Forces and potentials from energy bounds for ¹A′ and ³A′ in He₂H₂⁴⁺ (60° rhombus, R = 1.5 bohr)

Two electrons move in the continuum around fixed nuclei: He(1), He(2), H(1) and H(2) go round a rhombus of side R, whose angle at He(1) is 60°, where R = 1.5. In atomic units Ĥ = h₁ + h₂ + 1/r₁₂, with h = −∇²/2 − 2/r_He(1) − 2/r_He(2) − 1/r_H(1) − 1/r_H(2). Energies omit the nuclear repulsion, 1/1.5 + 3·2/1.5 + 4/1.5 + 2/2.598 ≈ 8.103. The point group is Cs, with He(1) at (1.09, 0, 0), He(2) at (−0.29, 0.60, 0), H(1) at (−1.49, −0.30, 0) and H(2) at (−0.11, −0.89, 0). In each of the sectors ¹A′ (totally symmetric) and ³A′, the levels are E₀ ≤ E₁ ≤ …, with each multiplet counted once. What does an enclosure of E₀ prove about the exact state?

Bounds are rounded outwards (lower ones and ρ down, upper ones up), and the factor 2λ + 2c − s is rounded up. Relative widths come from the printed numbers.

Certified lower bounds on the levels of h include −4.945 (1a′), −3.992 (2a′), −3.230 (3a′) and −2.515 (4a′). Their sums bound the levels of Ĥ, as the repulsion is positive. Bazley's projection, 1/r₁₂ ≥ (Q r₁₂ Q)⁻¹ with Q spanned by the pairs of 21 orbitals, restores part of it:

sector | some low configurations without repulsion | Bazley's E₀ ≥ | Bazley's E₁ ≥
¹A′ | (1a′)² −9.890, 1a′ 2a′ −8.937, 1a′ 3a′ −8.175 | −8.965 | −7.895
³A′ | 1a′ 2a′ −8.937, 1a′ 3a′ −8.175, 1a′ 4a′ −7.460 | −8.307 | −7.573

A normalized ψ of K correlated Gaussians has λ = ⟨Ĥ⟩ and r = (Ĥ − λ)ψ. Even with half its kinetic energy, h is certified to stay above −7.3. So with T the electrons' kinetic energy and any s > 0, Ĥ + c ≥ (T + s)/2 for c = 14.6 + s/2. Given ρ ≤ E₁ and μ ≥ ⟨r|(Ĥ + c)⁻¹|r⟩, the weighted Temple inequality bounds λ − E₀ by ε = μ(ρ + c)/(ρ − λ). Where Bazley's bound on E₀ is closer, ε is the distance to that. The part χ of ψ orthogonal to the exact state lies above ρ and has ⟨χ|Ĥ − E₀|χ⟩ ≤ ε, so ‖χ‖² ≤ b = ε/(ρ − λ) and ⟨χ|T|χ⟩ ≤ τ = 2ε + (2λ + 2c − s)b. By hydrogen's inequality ⟨χ|1/r|χ⟩ ≤ ‖χ‖‖∇χ‖, its 1/r₁₂ is at most √(bτ), and its Σ1/r over both electrons twice that. For an operator A ≥ 0, √⟨A⟩ obeys the triangle inequality, so the exact mean lies between the two values (√⟨ψ|A|ψ⟩ ± √⟨χ|A|χ⟩)², once the larger is divided by 1 − b. Each step is rounded outwards, with μ covering the rounding of λ, and each ± has one more unit in its last digit for the rounding of the root before it.

¹A′ has ρ = −7.895, s = 2 and c = 15.6. Some smaller bases give:

K | λ | μ | ε | b | τ | √(T in ψ) ± √τ | exact T
32 | −8.9191 | 0.0103 | 0.0459 | 0.0449 | 0.603 | 1.839 ± 0.778 | [1.1, 7.2]
64 | −8.9225 | 0.00191 | 0.0144 | 0.0141 | 0.189 | 1.840 ± 0.436 | [1.9, 5.3]
128 | −8.92317 | 0.000270 | 0.00203 | 0.00198 | 0.0266 | 1.840 ± 0.165 | [2.8, 4.1]

At K = 256 (47 s), λ = −8.923266 and μ = 3.65×10⁻⁵. Rounding up, ε = 0.000274, b = 0.000274/1.028266 = 0.000267, τ = 2·0.000274 + 11.36·0.000267 = 0.00359 and √(bτ) = 0.000980.

A | mean in ψ | its root ± √(bound in χ) | exact mean | relative width
T | 3.38615 | 1.8401 ± 0.0601 | [3.16, 3.62] | 14%
1/r₁₂ | 0.86845 | 0.9319 ± 0.0315 | [0.81, 0.93] | 14%
Σ1/r_He(1) | 2.36780 | 1.5388 ± 0.0444 | [2.23, 2.51] | 12%
Σ1/r_He(2) | 2.81315 | 1.6772 ± 0.0444 | [2.66, 2.97] | 11%
Σ1/r_H(1) | 1.19615 | 1.0937 ± 0.0444 | [1.10, 1.30] | 17%
Σ1/r_H(2) | 1.61981 | 1.2727 ± 0.0444 | [1.50, 1.74] | 15%

³A′ has ρ = −7.573, s = 2 and c = 15.6. Some smaller bases give:

K | λ | μ | ε | b | τ | √(T in ψ) ± √τ | exact T
32 | −8.2933 | 0.00771 | 0.0137 | 0.0191 | 0.269 | 2.125 ± 0.520 | [2.5, 7.2]
64 | −8.2959 | 0.00139 | 0.0111 | 0.0154 | 0.217 | 2.124 ± 0.467 | [2.7, 6.9]
128 | −8.29646 | 0.000187 | 0.00208 | 0.00288 | 0.0405 | 2.124 ± 0.203 | [3.6, 5.5]

At K = 256 (45 s), λ = −8.296529 and μ = 2.73×10⁻⁵. Rounding up, ε = 0.000303, b = 0.000303/0.723529 = 0.000419, τ = 2·0.000303 + 12.61·0.000419 = 0.00589 and √(bτ) = 0.00158.

A | mean in ψ | its root ± √(bound in χ) | exact mean | relative width
T | 4.51105 | 2.1239 ± 0.0769 | [4.19, 4.85] | 15%
1/r₁₂ | 0.62179 | 0.7885 ± 0.0399 | [0.56, 0.69] | 21%
Σ1/r_He(1) | 2.71752 | 1.6485 ± 0.0564 | [2.53, 2.91] | 14%
Σ1/r_He(2) | 2.67867 | 1.6367 ± 0.0564 | [2.49, 2.87] | 14%
Σ1/r_H(1) | 1.18194 | 1.0872 ± 0.0564 | [1.06, 1.31] | 21%
Σ1/r_H(2) | 1.45505 | 1.2063 ± 0.0564 | [1.32, 1.60] | 19%

The total energy E is E₀ ∈ [λ − ε, λ] plus the centres' own [8.1031, 8.1032]. The virial theorem gives the force on a uniform stretch, −R dE/dR = E + ⟨T⟩:

state | E | E + ⟨T⟩ | dE/dR | the frame tends to
¹A′ | [−0.8205, −0.8200] | [2.3395, 2.8000] | [−1.87, −1.55] | expand
³A′ | [−0.1938, −0.1933] | [3.9962, 4.6567] | [−3.11, −2.66] | expand

The exact means are ordered (with overlapping ones in braces) as follows.
T: ¹A′ < ³A′
1/r₁₂: ³A′ < ¹A′
Σ1/r_He(1): ¹A′ < ³A′
Σ1/r_He(2): {³A′, ¹A′}
Σ1/r_H(1): {³A′, ¹A′}
Σ1/r_H(2): {³A′, ¹A′}